Adsorbed layer on the checkerboard lattice, with a hard core, V₄, V₅ and V₅′

The infinite checkerboard lattice consists of the integer points (x, y) with x + y odd, with metric R² = x² + y². Only symmetries that also keep the grid of points with x and y both even count. Each site has an occupation n = 0 or 1, and H = Σ V nᵢnⱼ, counting each pair once, with couplings labelled by symmetry class. No two particles may form a pair of class 1, 2, 2′ or 3. The particles model adatoms on the bridge sites of an fcc(100) face, ignoring any lower symmetry of the substrate.

class | R² | example | pairs per site
1 | 2 | (1,0) to (0,1) | 2
2 | 4 | (−1,0) to (1,0) | 1
2′ | 4 | (0,1) to (2,1) | 1
3 | 8 | (−1,0) to (1,2) | 2
4 | 10 | (3,0) to (0,1) | 4
5 | 16 | (−3,0) to (1,0) | 1
5′ | 16 | (0,1) to (4,1) | 1

Bound the least energy per site E₀ at each coverage θ from 0 to close packing, for (V₄, V₅, V₅′) = (20, 17, −3), (10, 3, 5), (3, 1, 1), (6, 3, −1), (10, 4, 9), (3, −3, 2), (20, 13, 6), (5, −3, −1) and (10, 7, 9).

With spatial averages θ = ⟨n⟩ and P = ⟨nᵢnⱼ⟩, the energy per site is E = 4V₄P₄ + V₅P₅ + V₅′P₅′. An inequality that holds in every state of a small cluster can be averaged over all the cluster's symmetry images. That makes it a linear constraint on these moments in any configuration, periodic or not. Below, a, b, c, … are the values on a cluster's sites, in order, and brackets give the classes of their pairs. Coexisting domains of two structures attain the chord between their points (θ, E). Kanamori's method proves a chord to be E₀ by writing E minus the chord as a sum of nonnegative terms.

For (20, 17, −3), E = 80P₄ + 17P₅ − 3P₅′. A search of periodic cells suggests these structures, with moments (θ, P₄, P₅, P₅′):
I: the empty lattice; (0, 0, 0, 0); E = 0
II: particles only where 2x + y ≡ 1 mod 8 (8-site cell); (1/8, 0, 0, 1/8); E = −3/8
III: particles only where 2x − y ≡ 0 mod 5 (10-site √5×√5 cell); (1/5, 1/10, 0, 0); E = 8

On the 4-site cluster a (1,0), b (0,1), c (4,1), d (1,2) [ab, ad, bd excluded; ac, cd in class 4; bc in 5′], the integer N = a+b−c+d has ⟨N⟩ = 2θ and ⟨N²⟩ = 4θ − 4P₄ − 2P₅′, so N(N−1) ≥ 0 gives L₁ = θ − 2P₄ − P₅′ ≥ 0.
Chord I–II is exact, as E + 3θ = 3L₁ + 86P₄ + 17P₅ ≥ 0.
On the 8-site cluster a (0,−1), b (2,−1), c (−1,0), d (1,0), e (3,0), f (0,1), g (2,1), k (1,2) [ab, ac, ad, af, ag, bd, be, bf, bg, cd, cf, ck, de, df, dg, dk, eg, ek, fg, fk, gk excluded; ae, ak, bc, bk, cg, ef in 4; ce in 5], N = a+b+c+d+e+f+g+k has ⟨N⟩ = 8θ and ⟨N²⟩ = 8θ + 12P₄ + 2P₅, so (N−1)(N−2) ≥ 0 gives L₂ = 1 − 8θ + 6P₄ + P₅ ≥ 0.
Chord II–III is exact, as E − ((335/3)θ − 43/3) = 3L₁ + (43/3)L₂ + (8/3)P₅ ≥ 0.
On a (0,−1), b (−3,0), c (1,0), d (0,1) [ac, ad, cd excluded; ab, bd in 4; bc in 5], N = a−b+c+d has ⟨N⟩ = 2θ and ⟨N²⟩ = 4θ − 4P₄ − 2P₅, so N(N−1) ≥ 0 gives L₃ = θ − 2P₄ − P₅ ≥ 0.
Also 1/5 − θ = (1/5)L₂ + (3/5)L₃ + (2/5)P₅, so III is close-packed.

So at chemical potential μ the ground state has θ = 1/8 for −3 < μ < 335/3. A linear program at fixed θ also bounds E₀, starting from the range that the one-site moment leaves each term alone (Fréchet's inequalities). The table gives its bound at the θ of II and III as larger clusters are admitted, and the worst gap there, relative to |E| = 8 of III.

θ | 1/8 | 1/5 | gap
each term alone (Fréchet) | −3/8 | −3/5 | 108%
plus L on ≤ 4 sites | −3/8 | −3/5 | 108%
plus L on ≤ 8 sites | −3/8 | 8 | 0

For (10, 3, 5), E = 40P₄ + 3P₅ + 5P₅′. The candidates are:
I: θ = 0, E = 0
IV: particles only at (0,1), (3,4), with periods (6,0), (0,6) (18-site 3×3 cell); (1/9, 0, 0, 0); E = 0
V: particles only where 2x + y ≡ 0 mod 8 (8-site cell); (1/8, 0, 1/8, 0); E = 3/8
VI: particles only where 3x + y ≡ 1 mod 12 (12-site cell); (1/6, 1/24, 1/12, 1/12); E = 7/3
III: θ = 1/5, E = 4

Chord I–IV is exact, as E = 40P₄ + 3P₅ + 5P₅′ ≥ 0.
On a (1,−2), b (0,−1), c (2,−1), d (−1,0), e (1,0), f (3,0), g (0,1), k (2,1), l (1,2) [ab, ac, ad, ae, af, bc, bd, be, bg, bk, ce, cf, cg, ck, de, dg, dl, ef, eg, ek, el, fk, fl, gk, gl, kl excluded; ag, ak, bf, bl, cd, cl, dk, fg in 4; df in 5; al in 5′], N = a+b+c+d+e+f+g+k+l has ⟨N⟩ = 9θ and ⟨N²⟩ = 9θ + 16P₄ + 2P₅ + 2P₅′, so (N−1)(N−2) ≥ 0 gives L₄ = 1 − 9θ + 8P₄ + P₅ + P₅′ ≥ 0.
Chord IV–V is exact, as E − (27θ − 3) = 3L₄ + 16P₄ + 2P₅′ ≥ 0.
On a (1,−2), b (0,−1), c (2,−1), d (−1,0), e (1,0), f (−2,1), g (0,1), k (2,1), l (−1,2), m (1,2), add these lines, whose means follow the arrows:
  −(b + c + d + e + g + k + l + m) → −8θ
  ak + bl + bm + cd + cm + dk + fm + kl → 8P₄
  cl − af → 0, in a further class 6, with R² = 18
Over 31 allowed states the least sum is −1, so L₅ = 1 − 8θ + 8P₄ ≥ 0.
Chord V–VI is exact, as E − (47θ − 11/2) = 2L₃ + 5L₄ + (1/2)L₅ ≥ 0.
Chord VI–III is exact, as E − (50θ − 6) = L₂ + 3L₃ + 5L₄ ≥ 0.
So θ = 1/9 for 0 < μ < 27, θ = 1/8 for 27 < μ < 47 and θ = 1/6 for 47 < μ < 50. At θ = 1/5 the linear program's bound, with Fréchet's inequalities always kept, drops from 4 to 18/5 without L₃. No other single L matters there.

For (3, 1, 1), E = 12P₄ + P₅ + P₅′. The candidates are:
I: θ = 0, E = 0
IV: θ = 1/9, E = 0
II: θ = 1/8, E = 1/8
VI: θ = 1/6, E = 2/3
III: θ = 1/5, E = 6/5

Chord I–IV is exact, as E = 12P₄ + P₅ + P₅′ ≥ 0.
Chord IV–II is exact, as E − (9θ − 1) = L₄ + 4P₄ ≥ 0.
Chord II–VI is exact, as E − (13θ − 3/2) = L₄ + (1/2)L₅ ≥ 0.
Chord VI–III is exact, as E − (16θ − 2) = L₂ + L₃ + L₄ ≥ 0.
So θ = 1/9 for 0 < μ < 9, θ = 1/8 for 9 < μ < 13 and θ = 1/6 for 13 < μ < 16. At θ = 1/5 the linear program's bound drops from 6/5 to 11/10 without L₃. No other single L matters there.

For (6, 3, −1), E = 24P₄ + 3P₅ − P₅′. The candidates are:
I: θ = 0, E = 0
II: θ = 1/8, E = −1/8
VI: θ = 1/6, E = 7/6
III: θ = 1/5, E = 12/5

Chord I–II is exact, as E + θ = L₁ + 26P₄ + 3P₅ ≥ 0.
Chord II–VI is exact, as E − (31θ − 4) = L₁ + 3L₂ + L₅ ≥ 0.
Chord VI–III is exact, as E − (37θ − 5) = L₁ + 5L₂ + 2L₃ ≥ 0.
So θ = 1/8 for −1 < μ < 31 and θ = 1/6 for 31 < μ < 37. At θ = 1/5 the linear program's bound drops from 12/5 to 11/5 without L₁ and 11/5 without L₃. No other single L matters there.

For (10, 4, 9), E = 40P₄ + 4P₅ + 9P₅′. The candidates are:
I: θ = 0, E = 0
IV: θ = 1/9, E = 0
V: θ = 1/8, E = 1/2
III: θ = 1/5, E = 4

Chord I–IV is exact, as E = 40P₄ + 4P₅ + 9P₅′ ≥ 0.
Chord IV–V is exact, as E − (36θ − 4) = 4L₄ + 8P₄ + 5P₅′ ≥ 0.
Chord V–III is exact, as E − ((140/3)θ − 16/3) = (4/3)L₃ + (16/3)L₄ + (11/3)P₅′ ≥ 0.
So θ = 1/9 for 0 < μ < 36 and θ = 1/8 for 36 < μ < 140/3. At θ = 1/5 the linear program's bound drops from 4 to 19/5 without L₃. No other single L matters there.

For (3, −3, 2), E = 12P₄ − 3P₅ + 2P₅′. The candidates are:
I: θ = 0, E = 0
V: θ = 1/8, E = −3/8
VI: θ = 1/6, E = 5/12
III: θ = 1/5, E = 6/5

Chord I–V is exact, as E + 3θ = 3L₃ + 18P₄ + 2P₅′ ≥ 0.
Chord V–VI is exact, as E − (19θ − 11/4) = 5L₃ + 2L₄ + (3/4)L₅ ≥ 0.
Chord VI–III is exact, as E − ((47/2)θ − 7/2) = (3/2)L₂ + (13/2)L₃ + 2L₄ ≥ 0.
So θ = 1/8 for −3 < μ < 19 and θ = 1/6 for 19 < μ < 47/2. At θ = 1/5 the linear program's bound drops from 6/5 to 3/10 without L₃. No other single L matters there.

For (20, 13, 6), E = 80P₄ + 13P₅ + 6P₅′. The candidates are:
I: θ = 0, E = 0
IV: θ = 1/9, E = 0
II: θ = 1/8, E = 3/4
III: θ = 1/5, E = 8

Chord I–IV is exact, as E = 80P₄ + 13P₅ + 6P₅′ ≥ 0.
Chord IV–II is exact, as E − (54θ − 6) = 6L₄ + 32P₄ + 7P₅ ≥ 0.
Chord II–III is exact, as E − ((290/3)θ − 34/3) = (16/3)L₂ + 6L₄ + (5/3)P₅ ≥ 0.
So θ = 1/9 for 0 < μ < 54 and θ = 1/8 for 54 < μ < 290/3.

For (5, −3, −1), E = 20P₄ − 3P₅ − P₅′. The candidates are:
I: θ = 0, E = 0
VII: particles only at (1,0), with periods (4,0), (0,4) (8-site 2×2 cell); (1/8, 0, 1/8, 1/8); E = −1/2
VI: θ = 1/6, E = 1/2
III: θ = 1/5, E = 2

Chord I–VII is exact, as E + 4θ = L₁ + 3L₃ + 28P₄ ≥ 0.
Chord VII–VI is exact, as E − (24θ − 7/2) = L₁ + 3L₃ + (7/2)L₅ ≥ 0.
Chord VI–III is exact, as E − (45θ − 7) = L₁ + 7L₂ + 10L₃ ≥ 0.
So θ = 1/8 for −4 < μ < 24 and θ = 1/6 for 24 < μ < 45. At θ = 1/5 the linear program's bound drops from 2 to 9/5 without L₁ and 17/20 without L₃. No other single L matters there.

For (10, 7, 9), E = 40P₄ + 7P₅ + 9P₅′. The candidates are:
I: θ = 0, E = 0
IV: θ = 1/9, E = 0
III: θ = 1/5, E = 4

Chord I–IV is exact, as E = 40P₄ + 7P₅ + 9P₅′ ≥ 0.
Chord IV–III is exact, as E − (45θ − 5) = 5L₄ + 2P₅ + 4P₅′ ≥ 0.
So θ = 1/9 for 0 < μ < 45.

The searches whose results were kept took 0.1 s, with candidate clusters and inequalities already listed.